H₅⁴⁺ as a centred square: a lower bound from the local energy of a combination of Slater functions

An electron moves around these fixed nuclei, with positions (x, y, z) in bohr:
  1: charge 1 at (0, 0, 0)
  2: charge 1 at (0.8, 0, 0)
  3: charge 1 at (0, 0.8, 0)
  4: charge 1 at (−0.8, 0, 0)
  5: charge 1 at (0, −0.8, 0)
E is the ground-state energy. In atomic units, without the constant repulsion between the nuclei, H = −∇²/2 + V, where V is the sum over the nuclei of −(charge)/(distance from the nucleus). Write Δ for ∇².
A variational calculation with many Gaussians gives E ≈ −4.6951 (computed). The task is to prove a lower bound without a basis set.

Terms that are alike share a coefficient, and are written as sums:
  Σ is over all the nuclei
  Σ_A is over nucleus 1
  Σ_B is over nuclei 2, 3, 4 and 5
  Σ_K is over the pairs (1, 2), (1, 3), (1, 4) and (1, 5), 0.80 apart
  Σ_L is over the pairs (2, 3), (2, 5), (3, 4) and (4, 5), 1.1 apart
  Σ_T is over the triples (1, 2, 3), (1, 2, 5), (1, 3, 4) and (1, 4, 5)
Inside a sum, a, b and d are the electron's distances from the first, second and third nucleus. So |∇a| = 1 and Δa = 2/a, and c = ∇a·∇b is the cosine of the angle between the directions to the two nuclei. Also r² = x² + y² + z².

For a positive function P, which may have cusps but no kink across a surface, the local energy of φ = P is
  W = Hφ/φ = V − ΔP/(2P).
For any state ψ, integration by parts gives ⟨ψ|H − W|ψ⟩ = ∫|∇ψ − ψ∇φ/φ|²/2 ≥ 0, so E ≥ inf W (Barta's inequality). If P is a linear combination of fixed functions, W ≥ a given bound is one linear constraint on the coefficients for each point, so the best bound comes from linear programs, and needs no integrals. Only a few constraints are active. Adding a multiple of f to P changes W at the rate ((V − W)f − Δf/2)/P. The sum of these rates, weighted by the active constraints' Lagrange multipliers, is the rate at which the best bound starts to change, so it gives the coefficient's sign. The exception is an f that outgrows P far away, as a negative coefficient would then make P negative. Limits are for ε → 0⁺. Where W diverges, the constraint is that its leading coefficient is not negative, and the rates are those of that coefficient. The rates use the printed coefficients. Multipliers and optimized values are only computed. The multipliers add up to 1, apart from those where W diverges, and negligible ones are left out. “Proved” means that P > 0 and W ≥ the bound were verified for all configurations by interval arithmetic on boxes, with 1/r as a coordinate far away, and with each pole bounded through its coefficient. Proved bounds are rounded down, and the gaps and their percentages come from the bounds and E as printed.

Far away, W tends to −k²/2 if P falls off as exp(−kr), so the bound can only approach E if k ≤ √(−2E) ≈ 3.06. Start with equal orbitals on all the nuclei, P = Σ(exp(−2.8a)). At a nucleus, W has a pole with coefficient 2.8/P minus the charge. For one nucleus of each kind:
  nucleus 1: P ≈ 1.426, coefficient 0.964
  nucleus 2: P ≈ 1.202, coefficient 1.329
No pole is negative, and E ≥ −6.22 is proved, which leaves a gap of 1.5 to the computed E. W is lowest at (0.3, 0.3, 0), 0.42 from nucleus 1, which is constraint (1).

Each new term comes from a scan of simple ones, with exponents and constants sized from the variational calculation. Every candidate in turn is added, with all the coefficients roughly optimized, and is set aside if that fails or makes them very large. One of the rest is picked by how close its bound comes to the computed E, with a penalty for a long formula. The other candidates shown are sampled afterwards, favouring those that gain, but leaving out any that beat it or nearly tie. Pairs of the candidates shown are tried too, though some may be skipped. A pair is kept only if it looks clearly better than those tried that include the term picked and have no tiny coefficient. The search also tries dropping a term that it added earlier. These tries are reported only when they are adopted.

Round 1. About 80 candidates are tried for a term βf, including these:
  f = Σ_B(exp(−2.8a)/(2 + a)), Δf = Σ_B((−5.6/(a(2 + a)) + 7.84/(2 + a) − 2/(a(2 + a)²) + 5.6/(2 + a)² + 2/(2 + a)³) exp(−2.8a)).
  f = Σ_K(exp(−2.8a)/(2 + b)), Δf = Σ_K((−5.6/(a(2 + b)) + 7.84/(2 + b) − 2/(b(2 + b)²) + 5.6c/(2 + b)² + 2/(2 + b)³) exp(−2.8a)).
  f = Σ_K(exp(−1.4a − 1.4b)), Δf = Σ_K((−2.8/a − 2.8/b + 3.92(1 + c)) exp(−1.4a − 1.4b)).
One more from the sample is left out, because its weighted sum of rates is unreliable.
With all the coefficients optimized again:
  f | rate at (1) | best β | bound
  Σ_B(exp(−2.8a)/(2 + a)) | −0.32 | −1.4 | −5.73
  Σ_K(exp(−2.8a)/(2 + b)) | 0.83 | 1.1 | −6.02
  Σ_K(exp(−1.4a − 1.4b)) | 1.7 | 27 | −5.17
Keep Σ_K(exp(−1.4a − 1.4b)), so that P = Σ(exp(−2.8a)) + β Σ_K(exp(−1.4a − 1.4b)).
With β = 20, E ≥ −5.18 is proved, which leaves a gap of 0.48.

Round 2. About 80 candidates are tried for a term γf, including these:
  f = Σ_K(ab exp(−2a − 2b)), Δf = Σ_K((2a/b + 2b/a − 8a − 8b + 2c + 8ab − 4ac − 4bc + 8abc) exp(−2a − 2b)).
  f = Σ_L(exp(−2.8b)/(2 + a) + exp(−2.8a)/(2 + b)), Δf = Σ_L((−5.6/(a(2 + b)) + 7.84/(2 + b) − 2/(b(2 + b)²) + 5.6c/(2 + b)² + 2/(2 + b)³) exp(−2.8a) + (−5.6/(b(2 + a)) + 7.84/(2 + a) − 2/(a(2 + a)²) + 5.6c/(2 + a)² + 2/(2 + a)³) exp(−2.8b)).
  f = Σ_K((a + b) exp(−1.4a − 1.4b)), Δf = Σ_K((2/a − 2.8(a + b)/a + 2/b − 2.8(a + b)/b − 5.6(1 + c) + 3.92(1 + c)(a + b)) exp(−1.4a − 1.4b)). It outgrows P far away, so γ ≥ 0.
  f = Σ_T((a + b + d) exp(−0.94a − 0.94b − 0.94d)).
With all the coefficients optimized again:
  f | best γ | bound
  Σ_K(ab exp(−2a − 2b)) | 6.5 | −4.89
  Σ_L(exp(−2.8b)/(2 + a) + exp(−2.8a)/(2 + b)) | no gain (meaning under about 1% of what is left to gain)
  Σ_K((a + b) exp(−1.4a − 1.4b)) | 2.2 | −4.97
  Σ_T((a + b + d) exp(−0.94a − 0.94b − 0.94d)) | 2.0 | −4.98
Keep Σ_K(ab exp(−2a − 2b)), so that P = Σ(exp(−2.8a)) + β Σ_K(exp(−1.4a − 1.4b)) + γ Σ_K(ab exp(−2a − 2b)).
With γ = 6.5 and β = 6, E ≥ −4.889 is proved, which leaves a gap of 0.19.
At the optimum, the active constraints are:
  (1) (0, 0, 2.1), 2.1 from nucleus 1: multiplier 0.66
  (2) (0.6, 0.6, 0), 0.63 from nuclei 2 and 3: multiplier 0.34
  (3) (0.8 + ε, 0, 0), on nucleus 2: the coefficient of 1/ε in W, multiplier 0.11

Round 3. So far k = 2.8. Try other values in P = Σ(exp(−ka)) + β Σ_K(exp(−0.5ka − 0.5kb)) + γ Σ_K(ab exp(−2a − 2b)), optimizing the coefficients for each:
  k = 2.2: −5.114
  k = 2.4: −4.982
  k = 2.6: −4.891
  k = 2.8: −4.886
  k = 3: −5.231
So k stays at 2.8.

Round 4. About 70 candidates are tried for a term δf, including these:
  f = Σ_A(exp(−2.8a)), Δf = Σ_A((7.84 − 5.6/a) exp(−2.8a)).
  f = Σ_L(ab exp(−1.4a − 1.4b)), Δf = Σ_L((2a/b + 2b/a − 2.8a(2 + c) − 2.8b(2 + c) + 2c + 3.92ab(1 + c)) exp(−1.4a − 1.4b)). It outgrows P far away, so δ ≥ 0.
  f = Σ_B(exp(−2.8a)/(0.5 + a)), Δf = Σ_B((−5.6/(a(0.5 + a)) + 7.84/(0.5 + a) − 2/(a(0.5 + a)²) + 5.6/(0.5 + a)² + 2/(0.5 + a)³) exp(−2.8a)).
  f = Σ_L((a − b)² exp(−1.4a − 1.4b)), Δf = Σ_L((4(a − b)/a − 2.8(a − b)²/a − 4(a − b)/b − 2.8(a − b)²/b + 4(1 − c) + 3.92(1 + c)(a − b)²) exp(−1.4a − 1.4b)).
  f = Σ_B(exp(−2.8a)), Δf = Σ_B((7.84 − 5.6/a) exp(−2.8a)).
  f = Σ_A(a² exp(−2.8a)), Δf = Σ_A((6 − 16.8a + 7.84a²) exp(−2.8a)). It outgrows P far away, so δ ≥ 0.
With all the coefficients optimized again:
  f | rates at (1), (2), (3) | weighted sum | best δ | bound
  Σ_A(exp(−2.8a)) | 0.0014, −0.044, −0.024 | −0.017 | −0.22 | −4.882
  Σ_L(ab exp(−1.4a − 1.4b)) | 0.86, 0.046, −0.12 | 0.57 | 0.020 | −4.874
  Σ_B(exp(−2.8a)/(0.5 + a)) | −0.033, −0.24, 1.7 | 0.084 | no gain
  Σ_L((a − b)² exp(−1.4a − 1.4b)) | −0.022, −0.18, 0.25 | −0.048 | −0.68 | −4.863
  Σ_B(exp(−2.8a)) | −0.0039, −0.058, 0.38 | 0.020 | 0.28 | −4.882
  Σ_A(a² exp(−2.8a)) | 0.29, 0.024, −0.015 | 0.20 | 1.5 | −4.854
Keep Σ_A(a² exp(−2.8a)), so that P = Σ(exp(−2.8a)) + β Σ_K(exp(−1.4a − 1.4b)) + γ Σ_K(ab exp(−2a − 2b)) + δ Σ_A(a² exp(−2.8a)).
With δ = 1.5, γ = 6 and β = 4.9, E ≥ −4.859 is proved, which leaves a gap of 0.16.

Round 5. About 70 candidates are tried for a term ηf, including these:
  f = Σ_L(exp(−2.8a − 1.4b) + exp(−1.4a − 2.8b)), Δf = Σ_L((−5.6/a − 2.8/b + 1.96(5 + 4c)) exp(−2.8a − 1.4b) + (−2.8/a − 5.6/b + 1.96(5 + 4c)) exp(−1.4a − 2.8b)).
  f = Σ_K(exp(−2a − 2b)), Δf = Σ_K((−4/a − 4/b + 8 + 8c) exp(−2a − 2b)).
  f = Σ_L((a − b) exp(−2.8a) + (b − a) exp(−2.8b)), Δf = Σ_L((2/a − 2/b − 11.2 + 5.6b/a + 7.84a − 7.84b + 5.6c) exp(−2.8a) + (−2/a + 2/b − 11.2 + 5.6a/b − 7.84a + 7.84b + 5.6c) exp(−2.8b)).
  f = Σ_L(b exp(−2.8a) + a exp(−2.8b)), Δf = Σ_L((2/b − 5.6b/a + 7.84b − 5.6c) exp(−2.8a) + (2/a − 5.6a/b + 7.84a − 5.6c) exp(−2.8b)).
  f = Σ_K(ab exp(−1.4a − 1.4b)), Δf = Σ_K((2a/b + 2b/a − 2.8a(2 + c) − 2.8b(2 + c) + 2c + 3.92ab(1 + c)) exp(−1.4a − 1.4b)).
With all the coefficients optimized again:
  f | best η | bound
  Σ_L(exp(−2.8a − 1.4b) + exp(−1.4a − 2.8b)) | 0.41 | −4.819
  Σ_K(exp(−2a − 2b)) | −0.82 | −4.850
  Σ_L((a − b) exp(−2.8a) + (b − a) exp(−2.8b)) | 0.10 | −4.814
  Σ_L(b exp(−2.8a) + a exp(−2.8b)) | −0.14 | −4.792
  Σ_K(ab exp(−1.4a − 1.4b)) | −0.37 | −4.838
Keep Σ_L(b exp(−2.8a) + a exp(−2.8b)), so that P = Σ(exp(−2.8a)) + β Σ_K(exp(−1.4a − 1.4b)) + γ Σ_K(ab exp(−2a − 2b)) + δ Σ_A(a² exp(−2.8a)) + η Σ_L(b exp(−2.8a) + a exp(−2.8b)).
With η = −0.14, δ = 0.7, γ = 4.2 and β = 2.71, E ≥ −4.795 is proved, which leaves a gap of 0.10.
At the optimum, the active constraints are:
  (1) (0.52, 0.52, 0), 0.59 from nuclei 2 and 3: multiplier 0.46
  (2) (0, 0, 0.32), 0.32 from nucleus 1: multiplier 0.36
  (3) (0, 2.4, 0), 1.6 from nucleus 3: multiplier 0.13
  (4) (0.83, 0.11, 0), 0.11 from nucleus 2: multiplier 0.05

Round 6. About 70 candidates are tried for a term ζf, including these:
  f = Σ_L(ab exp(−5a − 5b)), Δf = Σ_L((2a/b + 2b/a − 10a(2 + c) − 10b(2 + c) + 2c + 50ab(1 + c)) exp(−5a − 5b)).
  f = Σ_L((a − b)² exp(−1.4a − 1.4b)).
  f = Σ_L(ab exp(−1.4a − 1.4b)).
  f = Σ_L(exp(−2.8b)/(0.5 + a) + exp(−2.8a)/(0.5 + b)), Δf = Σ_L((−5.6/(a(0.5 + b)) + 7.84/(0.5 + b) − 2/(b(0.5 + b)²) + 5.6c/(0.5 + b)² + 2/(0.5 + b)³) exp(−2.8a) + (−5.6/(b(0.5 + a)) + 7.84/(0.5 + a) − 2/(a(0.5 + a)²) + 5.6c/(0.5 + a)² + 2/(0.5 + a)³) exp(−2.8b)).
  f = Σ_K(exp(−0.56a − 2.24b)), Δf = Σ_K((−1.12/a − 4.48/b + 0.3136(17 + 8c)) exp(−0.56a − 2.24b)).
  f = Σ_K((a − b)² exp(−1.4a − 1.4b)), Δf = Σ_K((4(a − b)/a − 2.8(a − b)²/a − 4(a − b)/b − 2.8(a − b)²/b + 4(1 − c) + 3.92(1 + c)(a − b)²) exp(−1.4a − 1.4b)).
  f = Σ_T((a + b + d) exp(−0.94a − 0.94b − 0.94d)).
With all the coefficients optimized again:
  f | rates at (1), (2), (3), (4) | weighted sum | best ζ | bound
  Σ_L(ab exp(−5a − 5b)) | 0.0047, −0.0016, −0.0000079, −0.0030 | 0.0014 | 6.0 | −4.787
  Σ_L((a − b)² exp(−1.4a − 1.4b)) | −0.36, −0.19, 0.093, 2.9 | −0.077 | −0.23 | −4.782
  Σ_L(ab exp(−1.4a − 1.4b)) | 0.012, −0.094, 1.8, −1.5 | 0.13 | 0.25 | −4.755
  Σ_L(exp(−2.8b)/(0.5 + a) + exp(−2.8a)/(0.5 + b)) | 0.16, −0.59, −0.13, 5.3 | 0.11 | 0.060 | −4.789
  Σ_K(exp(−0.56a − 2.24b)) | −0.0498, −0.265, 0.0658, 1.77 | −0.021 | −0.18 | −4.789
  Σ_K((a − b)² exp(−1.4a − 1.4b)) | −0.23, 0.23, 0.042, 1.3 | 0.047 | 0.13 | −4.789
  Σ_T((a + b + d) exp(−0.94a − 0.94b − 0.94d)) | 0.087, −0.16, 1.1, −1.5 | 0.050 | 0.16 | −4.786
Keep Σ_L(ab exp(−1.4a − 1.4b)), so that P = Σ(exp(−2.8a)) + β Σ_K(exp(−1.4a − 1.4b)) + γ Σ_K(ab exp(−2a − 2b)) + δ Σ_A(a² exp(−2.8a)) + η Σ_L(b exp(−2.8a) + a exp(−2.8b)) + ζ Σ_L(ab exp(−1.4a − 1.4b)).
With ζ = 0.25, η = −0.19, δ = −0.14, γ = 3.07 and β = 1.15, E ≥ −4.757 is proved, which leaves a gap of 0.062.

In all, P = Σ(exp(−2.8a)) + 1.15 Σ_K(exp(−1.4a − 1.4b)) + 3.07 Σ_K(ab exp(−2a − 2b)) − 0.14 Σ_A(a² exp(−2.8a)) − 0.19 Σ_L(b exp(−2.8a) + a exp(−2.8b)) + 0.25 Σ_L(ab exp(−1.4a − 1.4b))
gives E ≥ −4.757. The gap is 1.3% of the binding energy, −E.